16 s and d bosons between the U(5), O(6) and SU(3) limits: the lowest L = 2 level

In the interacting boson model of a nucleus, 16 bosons occupy one s and five d states. With n_d the number of d bosons, d̃_m = (−1)^m d_(−m) and T_k = [d† × d̃] coupled to rank k,
H = 12 n_d − Q·Q, Q = d†s + s†d̃ − 0.8 (√7/2) T₂,
in units of the quadrupole strength. Bound E, the lowest energy with angular momentum L = 2.

After allowing for any numerical error, bounds are rounded outwards (lower ones down, upper ones up), and gaps come from the printed numbers. In the pair matrices, diagonal elements are rounded down, and the others away from zero.

Q = 0.2 Q′ + 0.8 Q″ mixes generators of O(6) and SU(3), so Q·Q = 0.2 Q′·Q′ + 0.8 Q″·Q″ − 0.28 T₂·T₂. In the labels σ of O(6) and τ of O(5), Q′·Q′ = σ(σ + 4) − τ(τ + 3), while Q″·Q″ = C/2 − 3L(L + 1)/8 with the SU(3) Casimir C = λ² + μ² + λμ + 3λ + 3μ, and T₂·T₂ = [4n_d(n_d + 5) − 4τ(τ + 3) + L(L + 1)]/14. So at L = 2, H = f − 0.2 σ(σ + 4) − 0.4 C, with f = 12.4 n_d + 0.08 n_d² + 0.12 τ(τ + 3) + 1.92, and E is at least the sum of the parts' minima. This L allows τ = 1, 2, 4, 5, 7, … with n_d = τ, τ + 2, …, and f is least at n_d = 1, τ = 1. With σ ≤ 16 and C ≤ 32·35 (at λ = 32, μ = 0), E ≥ 14.88 − 64 − 448 ≥ −497.12. The first two parts both conserve τ, and together are tridiagonal in n_d, since σ(σ + 4) = 16·20 − P†P with P = d̃·d̃ − s². At τ = 1 the diagonal is (−7.12, 10.32, 31.6, 56.72, 85.68, 118.48, 155.12, 195.6) and the off-diagonal −0.2·(√2940, √5616, √7260, √7488, √6300, √4080, √1596), with no eigenvalue below −13.54. Next, τ = 2 has none below −5.73, τ = 4 none below 13.00 and τ = 5 none below 23.76, nor do the remaining τ. So E ≥ −13.54 − 448 ≥ −461.54.

H is also a sum over 120 pairs, once one-body terms are shared among 15 partners. On the pair states (s², d²) of spin 0, (sd, d²) of spin 2 and d² of spin 4, the pair Hamiltonian, rounded so that its lowest eigenvalues can only fall, is [−0.6667, −4.4722; −4.4722, −0.9227], [−1.6747, 2.9934; 2.9934, 1.7973] and 0.6773, with lowest eigenvalues ≥ −5.2688, −3.3991 and 0.6773. So E ≥ 120·(−5.2688) ≥ −632.26. Fixing ⟨L·L⟩ = 6 gives −396.92. That optimum is no state, since its unrounded moments give ⟨|d†s − s†d̃|²⟩ ≈ −301 and ⟨T₃·T₃⟩ ≈ −49.

Squares of one-body operators can't be negative, so they can be subtracted from H first, as can any multiple of L·L − 6, which vanishes in this sector. The best choice, rounded, is O₁†·O₁ + 0.4393 (L·L − 6), with O₁ = −0.193 d†s + 0.264 s†d̃ + 0.051 (√7/2) T₂. The pair matrices become [−0.6696, −4.2443; −4.2443, 4.0004], [−1.9528, 2.9866; 2.9866, 4.0957] and −3.1791, with lowest eigenvalues ≥ −3.1789, −3.179 and −3.1791. So E ≥ 120·(−3.1791) ≥ −381.50. Unrounded, the bound is −381.47. Reoptimized, it falls to −382.62 without the squares of rank 2, while any other one kind can be left out to these digits.

The lowest L = 2 states of the three symmetry limits, and diagonalization (885 states), give upper bounds. The relaxations' moments are uncertified.
source | bound on E | ⟨n_d⟩ | ⟨n_d²⟩ | ⟨Q·Q⟩
U(5) vibrator | ≤ −95.11 | 1.00 | 1.00 | 107.12
O(6) γ-soft rotor | ≤ −258.42 | 7.18 | 55.82 | 344.54
SU(3) rotor | ≤ −364.15 | 10.35 | 110.98 | 488.41
diagonalization | ≤ −379.91 | 8.60 | 78.20 | 483.15
with squares (30 ms) | ≥ −381.47 | 8.47 | 80.22 | 483.13
pairs and L·L (20 ms) | ≥ −396.92 | 7.19 | 115.08 | 483.22
So −381.47 ≤ E ≤ −379.91, with the lower bound from the unrounded squares, which aren't printed. Relative to the quadrupole energy 483.15, the gaps are 24% for the separate Casimirs, 17% for the tridiagonal bound, 3.5% for pairs with ⟨L·L⟩ fixed and 0.32% with squares.

Two lower bounds and the upper bound, for even L up to 8:
L | tridiagonal | with squares | E ≤
0 | −470.04 | −384.10 | −382.64
2 | −461.54 | −381.47 | −379.91
4 | −449.25 | −375.31 | −373.55
6 | −433.34 | −365.65 | −363.56
8 | −413.88 | −352.46 | −349.98
E(2) − E(0) lies between 1.17 and 4.19, and the ratio [E(4) − E(0)]/[E(2) − E(0)] between 2.09 and 7.77, which excludes a harmonic vibrator's 2.